Anticommuting sets for six Majorana fermions with six couplings

The γᵢ are Hermitian, with γᵢγⱼ + γⱼγᵢ = 2δᵢⱼ, and act on 8 states, of both fermion parities. A string is a Hermitian product such as iγ₁γ₂, and squares to 1. Enclose the lowest eigenvalue E₀ of
  (a) H = −3iγ₁γ₆ − 2γ₁γ₂γ₃γ₆ − 4γ₁γ₂γ₅γ₆ + γ₂γ₃γ₄γ₆ − 4γ₂γ₃γ₅γ₆ − γ₃γ₄γ₅γ₆
  (b) H = iγ₁γ₆ − γ₁γ₂γ₃γ₆ − γ₁γ₂γ₅γ₆ − γ₂γ₃γ₄γ₆ − γ₂γ₃γ₅γ₆ − γ₃γ₄γ₅γ₆
  (c) H = 2iγ₁γ₆ + γ₁γ₂γ₃γ₆ + 2γ₁γ₂γ₅γ₆ + γ₂γ₃γ₄γ₆ + γ₂γ₃γ₅γ₆ − 2γ₃γ₄γ₅γ₆

Bounds are rounded outwards (lower ones down, upper ones up). Percentages come from the rounded numbers as printed.

(a) Giving each term its own lowest eigenvalue, E₀ ≥ −15. These terms anticommute:
  iγ₁γ₆ with γ₂γ₃γ₄γ₆, γ₂γ₃γ₅γ₆, γ₃γ₄γ₅γ₆
  γ₁γ₂γ₃γ₆ with γ₁γ₂γ₅γ₆, γ₂γ₃γ₄γ₆, γ₂γ₃γ₅γ₆
  γ₁γ₂γ₅γ₆ with γ₂γ₃γ₅γ₆
  γ₂γ₃γ₄γ₆ with γ₂γ₃γ₅γ₆, γ₃γ₄γ₅γ₆
  γ₂γ₃γ₅γ₆ with γ₃γ₄γ₅γ₆
A sum Σ aP of mutually anticommuting strings squares to Σ a², so it is at least −√(Σ a²). Splitting the terms into such groups,
  −3iγ₁γ₆ + γ₂γ₃γ₄γ₆ − γ₃γ₄γ₅γ₆ ≥ −√(9 + 1 + 1) = −√11
  −2γ₁γ₂γ₃γ₆ − 4γ₁γ₂γ₅γ₆ − 4γ₂γ₃γ₅γ₆ ≥ −√(4 + 16 + 16) = −6
and E₀ ≥ −6 − √11 ≥ −9.3167.

Putting a = ⟨P⟩ gives Σ⟨P⟩² ≤ 1 on any such set. These inequalities can be added with weights, even where the sets overlap. The weighted sets
  4 × {γ₁γ₂γ₃γ₆, γ₁γ₂γ₅γ₆, γ₂γ₃γ₅γ₆}
  3 × {iγ₁γ₆, γ₂γ₃γ₄γ₆, γ₂γ₃γ₅γ₆, γ₃γ₄γ₅γ₆}
add up to 3⟨iγ₁γ₆⟩² + 4⟨γ₁γ₂γ₃γ₆⟩² + 4⟨γ₁γ₂γ₅γ₆⟩² + 3⟨γ₂γ₃γ₄γ₆⟩² + 7⟨γ₂γ₃γ₅γ₆⟩² + 3⟨γ₃γ₄γ₅γ₆⟩² ≤ 7. By Cauchy–Schwarz, with each squared coupling divided by its coefficient in that sum,
  ⟨H⟩² ≤ 7·(9/3 + 4/4 + 16/4 + 1/3 + 16/7 + 1/3) = 230/3,
so E₀ ≥ −8.7560.

For an upper bound, start from the uniform mixture with iγ₂γ₅ = −1, iγ₁γ₆ = 1. With c = cos θ and s = sin θ, U = exp(iθG/2) has U†PU = cP + i·sPG if P anticommutes with G. Apply U in turn for
  G = iγ₁γ₃, c₁ = 15/17, s₁ = −8/17
  G = iγ₃γ₅, c₂ = 15/17, s₂ = −8/17
  G = γ₁γ₃γ₄γ₅, c₃ = 24/25, s₃ = 7/25
  G = γ₁γ₂γ₃γ₄, c₄ = 24/25, s₄ = −7/25
Only products of the fixed strings have nonzero means in the starting state, so ⟨iγ₁γ₆⟩ = c₁c₃c₄ = 1728/2125, ⟨γ₁γ₂γ₃γ₆⟩ = −c₁s₂c₄ = 576/1445, ⟨γ₁γ₂γ₅γ₆⟩ = c₁c₂ = 225/289, ⟨γ₂γ₃γ₄γ₆⟩ = c₁c₃s₄ = −504/2125, ⟨γ₂γ₃γ₅γ₆⟩ = −s₁ = 8/17, ⟨γ₃γ₄γ₅γ₆⟩ = c₁s₃ = 21/85. This gives ⟨H⟩ = −3·(1728/2125) − 2·(576/1445) − 4·(225/289) − 504/2125 − 4·(8/17) − 21/85 ≤ −8.7175.

Hence −8.7560 ≤ E₀ ≤ −8.7175, a gap of 0.44% of the trial energy's depth below the spectrum's mean (at 0). Numerically (uncertified) E₀ ≈ −8.7404, so the upper bound has 59% of the slack.

(b) Term by term, E₀ ≥ −6. Grouping the terms,
  iγ₁γ₆ − γ₂γ₃γ₄γ₆ − γ₂γ₃γ₅γ₆ − γ₃γ₄γ₅γ₆ ≥ −√(1 + 1 + 1 + 1) = −2
  −γ₁γ₂γ₃γ₆ − γ₁γ₂γ₅γ₆ ≥ −√(1 + 1) = −√2
and E₀ ≥ −2 − √2 ≥ −3.4143.

The weighted sets
  4 × {γ₁γ₂γ₃γ₆, γ₁γ₂γ₅γ₆, γ₂γ₃γ₅γ₆}
  5 × {iγ₁γ₆, γ₂γ₃γ₄γ₆, γ₂γ₃γ₅γ₆, γ₃γ₄γ₅γ₆}
add up to 5⟨iγ₁γ₆⟩² + 4⟨γ₁γ₂γ₃γ₆⟩² + 4⟨γ₁γ₂γ₅γ₆⟩² + 5⟨γ₂γ₃γ₄γ₆⟩² + 9⟨γ₂γ₃γ₅γ₆⟩² + 5⟨γ₃γ₄γ₅γ₆⟩² ≤ 9. By Cauchy–Schwarz,
  ⟨H⟩² ≤ 9·(1/5 + 1/4 + 1/4 + 1/5 + 1/9 + 1/5) = 109/10,
so E₀ ≥ −3.3016.

For an upper bound, start from the uniform mixture with γ₂γ₃γ₄γ₆ = γ₁γ₂γ₅γ₆ = 1. Apply U in turn for
  G = iγ₂γ₅, c₁ = 21/29, s₁ = 20/29
  G = γ₁γ₂γ₃γ₄, c₂ = 21/29, s₂ = 20/29
  G = iγ₃γ₅, c₃ = 4/5, s₃ = −3/5
  G = iγ₁γ₃, c₄ = 24/25, s₄ = −7/25
Then ⟨iγ₁γ₆⟩ = −c₁s₂c₄ = −2016/4205, ⟨γ₁γ₂γ₃γ₆⟩ = −s₃ = 3/5, ⟨γ₁γ₂γ₅γ₆⟩ = c₃c₄ = 96/125, ⟨γ₂γ₃γ₄γ₆⟩ = c₁c₂c₃c₄ = 42336/105125, ⟨γ₂γ₃γ₅γ₆⟩ = −c₃s₄ = 28/125, ⟨γ₃γ₄γ₅γ₆⟩ = s₁c₄ = 96/145. This gives ⟨H⟩ = −2016/4205 − 3/5 − 96/125 − 42336/105125 − 28/125 − 96/145 ≤ −3.1362.

Hence −3.3016 ≤ E₀ ≤ −3.1362, a gap of 5.3% of the trial energy's depth below the spectrum's mean (at 0). Numerically E₀ ≈ −3.2361, so the upper bound has 60% of the slack.

(c) Term by term, E₀ ≥ −9. Grouping the terms,
  2iγ₁γ₆ + γ₂γ₃γ₄γ₆ + γ₂γ₃γ₅γ₆ − 2γ₃γ₄γ₅γ₆ ≥ −√(4 + 1 + 1 + 4) = −√10
  γ₁γ₂γ₃γ₆ + 2γ₁γ₂γ₅γ₆ ≥ −√(1 + 4) = −√5
and E₀ ≥ −√5 − √10 ≥ −5.3984.

The weighted sets
  3 × {γ₁γ₂γ₃γ₆, γ₁γ₂γ₅γ₆, γ₂γ₃γ₅γ₆}
  4 × {iγ₁γ₆, γ₂γ₃γ₄γ₆, γ₂γ₃γ₅γ₆, γ₃γ₄γ₅γ₆}
add up to 4⟨iγ₁γ₆⟩² + 3⟨γ₁γ₂γ₃γ₆⟩² + 3⟨γ₁γ₂γ₅γ₆⟩² + 4⟨γ₂γ₃γ₄γ₆⟩² + 7⟨γ₂γ₃γ₅γ₆⟩² + 4⟨γ₃γ₄γ₅γ₆⟩² ≤ 7. By Cauchy–Schwarz,
  ⟨H⟩² ≤ 7·(4/4 + 1/3 + 4/3 + 1/4 + 1/7 + 4/4) = 341/12,
so E₀ ≥ −5.3308.

For an upper bound, start from the uniform mixture with iγ₂γ₅ = iγ₁γ₆ = −1. Apply U in turn for
  G = γ₁γ₃γ₄γ₅, c₁ = 21/29, s₁ = −20/29
  G = iγ₃γ₅, c₂ = 15/17, s₂ = −8/17
  G = γ₁γ₂γ₃γ₄, c₃ = 12/13, s₃ = 5/13
  G = iγ₁γ₃, c₄ = 40/41, s₄ = −9/41
Then ⟨iγ₁γ₆⟩ = −c₁c₃c₄ = −10080/15457, ⟨γ₁γ₂γ₃γ₆⟩ = s₂c₃ = −96/221, ⟨γ₁γ₂γ₅γ₆⟩ = −c₂c₄ = −600/697, ⟨γ₂γ₃γ₄γ₆⟩ = −c₁s₃c₄ = −4200/15457, ⟨γ₂γ₃γ₅γ₆⟩ = c₂s₄ = −135/697, ⟨γ₃γ₄γ₅γ₆⟩ = −s₁c₄ = 800/1189. This gives ⟨H⟩ = 2·(−10080/15457) − 96/221 + 2·(−600/697) − 4200/15457 − 135/697 − 2·(800/1189) ≤ −5.2713.

Hence −5.3308 ≤ E₀ ≤ −5.2713, a gap of 1.1% of the trial energy's depth below the spectrum's mean (at 0). Numerically E₀ ≈ −5.3166, so the upper bound has 76% of the slack.